The best order of 9 unequal ions on a ring

9 classical particles move on a circle of radius 1: 2 of kind A (charge q = 1), 4 of kind B (charge q = 3), 2 of kind C (charge q = 4) and 1 of kind D (charge q = 9). A pair at chord distance r adds qq′/r. Find the order in the ground state, and enclose its energy E₀.

Bounds, including the cost of other orders, are rounded outwards (lower ones down, upper ones up), and the closest rival's energy down and its slack up. Percentages come from the printed bounds.

Clusters first. Each pair is best off diametrically opposite, which gives AA 1 × 0.5, AB 8 × 1.5, AC 4 × 2, AD 2 × 4.5, BB 6 × 4.5, BC 8 × 6, BD 4 × 13.5, CC 1 × 8, CD 2 × 18. So E₀ ≥ 202.5. The sum of a triple's three such pair energies has the minimum (certified as below) AAB 3.954 (×4), AAC 5.032 (×2), AAD 10.305 (×1), ABB 8.437 (×12), ABC 10.611 (×16), ABD 21.231 (×8), ACC 13.321 (×2), ACD 26.573 (×4), BBB 15.588 (×4), BBC 19.019 (×12), BBD 35.587 (×6), BCC 23.051 (×4), BCD 42.503 (×8), CCD 50.162 (×1). Each pair lies in 7 triples, and dividing the total by 7 gives E₀ ≥ 228.06. The 126 clusters of 4, divided by 21, give 248.62. The 126 clusters of 5, divided by 35, give 266.02.

In a fixed cyclic order a pair's angle θ stays between 0 and 2π, and with r = 2 sin(θ/2) its energy has a second derivative of at least (1/8)qq′. Under shifts δ with Σqδ = 0, the pairs' Taylor terms ½ × (1/8)qq′(δ − δ′)² add up to (31/16)Σqδ², as Σq = 31. So trial angles with net torques G (per radian) bound their whole order by E ≥ E_trial − Σ (4/31)G²/q. Take ABBCBCBAD at 0, 29.3, 67.8, 110.2, 152.7, 195.3, 238, 267.5, 313.8 degrees. For each later particle, a row gives the distance, the pair energy and the torque on that particle, each calculated from the angles.
A₁ | 0.506, 5.93088, 11.344 | 1.115, 2.6894, 2.001 | 1.64, 2.43857, 0.851 | 1.944, 1.5436, 0.187 | 1.982, 2.01796, −0.136 | 1.749, 1.71503, −0.475 | 1.445, 0.69217, −0.331 | 0.785, 11.46973, −13.445
B₂ | 0.659, 13.64916, 19.543 | 1.298, 9.24807, 5.424 | 1.761, 5.11086, 1.376 | 1.985, 6.04506, 0.371 | 1.938, 4.64492, −0.594 | 1.748, 1.71669, −0.478 | 1.224, 22.05099, −14.24
B₃ | 0.723, 16.59179, 21.388 | 1.35, 6.66719, 3.644 | 1.794, 6.68991, 1.65 | 1.993, 4.51651, 0.194 | 1.971, 1.52244, −0.132 | 1.677, 16.0969, −5.227
C₄ | 0.725, 16.55455, 21.285 | 1.352, 11.83024, 6.444 | 1.796, 6.68131, 1.637 | 1.961, 2.03989, 0.205 | 1.958, 18.3886, −1.921
B₅ | 0.727, 16.51749, 21.183 | 1.355, 6.64189, 3.605 | 1.685, 1.78052, 0.569 | 1.973, 13.68573, 1.139
C₆ | 0.728, 16.48061, 21.081 | 1.178, 3.39445, 2.327 | 1.719, 20.94469, 6.23
B₇ | 0.509, 5.89155, 11.189 | 1.229, 21.97676, 14.115
A₈ | 0.786, 11.44631, 13.385
particle | G | slack
A₁ | 0.004 | 2.1×10⁻⁶
B₂ | −0.058 | 0.00014
B₃ | 0.027 | 3.1×10⁻⁵
C₄ | 0.013 | 5.5×10⁻⁶
B₅ | −0.004 | 6.9×10⁻⁷
C₆ | −0.126 | 0.00051
B₇ | 0.144 | 0.00089
A₈ | −0.036 | 0.00017
D₉ | 0.036 | 1.9×10⁻⁵
The rows' pair energies sum to 28.49734 + 62.46575 + 52.08474 + 55.49459 + 38.62563 + 40.81975 + 27.86831 + 11.44631. The minimum for ABBCBCBAD is therefore in [317.3006, 317.3025].

trial for ABBCBCBAD | lower | upper | gap/E₀
equal spacing | 280 | 320 | 13%
equilibrium rounded to 5° | 312.6 | 317.6 | 1.6%
equilibrium rounded to 1° | 317.05 | 317.32 | 0.085%
equilibrium rounded to 0.1° | 317.3006 | 317.3025 | 0.00060%
Measured from the final upper bound, the cluster bounds leave 36%, 28%, 22% and 16%.

The closest rival, ABCBBCBAD, taken at 0, 29.4, 72.2, 114.5, 152.8, 195.2, 237.9, 267.4, 313.7, has the torques −0.0292, 0.1302, −0.1394, 0.0808, 0.0468, −0.0834, 0.0931, −0.0513, −0.0476, so it can't go below its energy less its slack, 317.3188 − 0.0029 = 317.3159. Certifying all 216 orders (up to rotation and reflection) at their equilibria, in interval arithmetic, took 0.5 s. The table has the lowest 14 and the highest two.
rank | order | spacings, each to the nearest degree | E, at least
1 | ABBCBCBAD | 29, 39, 42, 42, 43, 43, 29, 46, 46 | 317.30233
2 | ABCBBCBAD | 29, 43, 42, 38, 42, 43, 29, 46, 46 | 317.3186
3 | ABBCCBBAD | 29, 39, 43, 47, 43, 39, 29, 46, 46 | 317.3216
4 | ABBCBBCAD | 29, 39, 42, 42, 38, 43, 33, 47, 46 | 317.3454
5 | ABBBCCBAD | 29, 38, 38, 42, 47, 43, 29, 46, 46 | 317.3463
6 | ABBBCBCAD | 29, 38, 38, 42, 43, 43, 33, 47, 46 | 317.3538
7 | ABCBBBCAD | 29, 43, 42, 38, 38, 43, 33, 47, 46 | 317.3695
8 | ABBBBCCAD | 29, 38, 38, 38, 42, 47, 34, 47, 46 | 317.420
9 | ACBBBBCAD | 33, 43, 38, 38, 38, 43, 33, 47, 47 | 317.423
10 | ABBCACBBD | 29, 38, 42, 31, 31, 42, 39, 60, 46 | 317.550
11 | ABCACBBBD | 29, 43, 31, 31, 42, 38, 39, 60, 46 | 317.557
12 | ABBCBCABD | 29, 39, 42, 42, 42, 31, 28, 59, 46 | 317.560
13 | ABCBBCABD | 29, 43, 42, 38, 42, 31, 28, 59, 46 | 317.579
14 | ABBBCACBD | 29, 38, 38, 42, 31, 31, 44, 60, 46 | 317.596
215 | AABBBCDCB | 17, 26, 37, 38, 43, 65, 65, 42, 26 | 318.92
216 | AABBCDCBB | 17, 26, 38, 43, 65, 65, 43, 38, 26 | 318.96
The first equilibrium's energy is at most 317.30234. So 317.30233 ≤ E₀ ≤ 317.30234, and the ground state is ABBCBCBAD. Any inequivalent order costs at least 0.016 more, about 0.0050% of E₀.